The quadrupole polarizability of a Coulomb tail with a modified core, in two dimensions

One particle moves in the 2D continuum with H = −½∇² + V and V = 3/(2r) − 3/(r + 1/4). The positive function ψ = (1 + 4r) exp(−r) solves Hψ = Eψ with E = −1/2, and so is the ground state. For W = r² cos 2φ, bound α = 2⟨Wψ|(H − E)⁻¹|Wψ⟩/⟨ψ|ψ⟩ from both sides, using only averages in ψ. Bounds are rounded outwards. Widths are taken from the printed bounds; other table entries, intermediate steps and diagnostics use unrounded values.

As an exception, percentages come from the printed numbers.

The density ψ² has ⟨r²⟩ = 97/22, ⟨r³⟩ = 141/11, ⟨r⁴⟩ = 965/22, ⟨r⁵⟩ = 345/2 and ⟨r⁶⟩ = 33705/44. With u = rψ′/ψ, ⟨u²r²⟩ = 525/22, ⟨u²r³⟩ = 2235/22 and ⟨u²r⁴⟩ = 21105/44, and by parts ⟨2urᵏ⟩ = −(k + 2)⟨rᵏ⟩. The angular factor Y = cos 2φ has mean square 1/2, and −r²∇²Y = 4Y.

For a trial response Fψ, the energy above E is ½⟨|∇F|²⟩, so Hylleraas's principle reads α ≥ ⟨4FW − |∇F|²⟩. With F = f(r)Y this is (1/2)⟨4fr² − f′² − 4f²/r²⟩. The best multiple of r² gives Kirkwood's α ≥ (1/2)×(965/11)²/(388/11) = 931225/8536 ≈ 109.0. Adding r³ gives the matrix [388/11, 1410/11; 1410/11, 12545/22] and source v = (965/11, 345), so f = 280805r²/178252 + 11181r³/44563 and α ≥ (1/2)×224.761 ≈ 112.38.

From above, take any flow J that carries the induced charge, −∇·(ψ²J) = 2ψ²W. Then ⟨4FW − |∇F|²⟩ = ⟨|J|² − |J − ∇F|²⟩, so α ≤ ⟨|J|²⟩ (Thomson's principle), with no need for a gap. For J = aY r̂ + br∇Y, any a(r) fixes 4b = 2r³ + ra′ + (1 + 2u)a, and α ≤ (1/2)⟨a² + 4b²⟩. A purely angular flow gives α ≤ (1/2)⟨r⁶⟩ = 33705/88 ≈ 383.1. For a = cr, the bound is (1/8)[33705/11 − 2×(3860/11)c + Bc²], with B = 4×(525/22) − 8×(97/22) = 662/11. At c = 1930/331 it is α ≤ 3706555/29128 ≈ 127.3. Two terms have B = [662/11, 2355/11; 2355/11, 20015/22] and the source 4v, so a = 288005r/107894 + 47943r²/53947 and α ≤ 112.63.

With n terms on each side (powers 2, 3, 4, 5, … in f, and one lower in a):
n | ms | α ≥ | α ≤ | width/α
1 | 1 | 109 | 128 | 17%
2 | 2 | 112.38 | 112.63 | 0.22%
3 | 5 | 112.470 | 112.562 | 0.082%
4 | 9 | 112.500 | 112.541 | 0.036%
6 | 19 | 112.5173 | 112.5273 | 0.0089%
8 | 32 | 112.5209 | 112.5242 | 0.0029%
12 | 78 | 112.52222 | 112.52274 | 0.00046%

Before rounding, the width is exactly ⟨|J − ∇F|²⟩. The flow accounts for 81% of it at n = 1 and 43% at n = 2. Kirkwood's value, 931225/8536, is 3.0% too low. Read backwards with the last row, Unsöld's α ≤ 2⟨W²⟩/Δ limits the gap Δ from E to this channel's spectrum to at most 0.3899. The continuum is 1/2 above E, so the channel holds a bound state.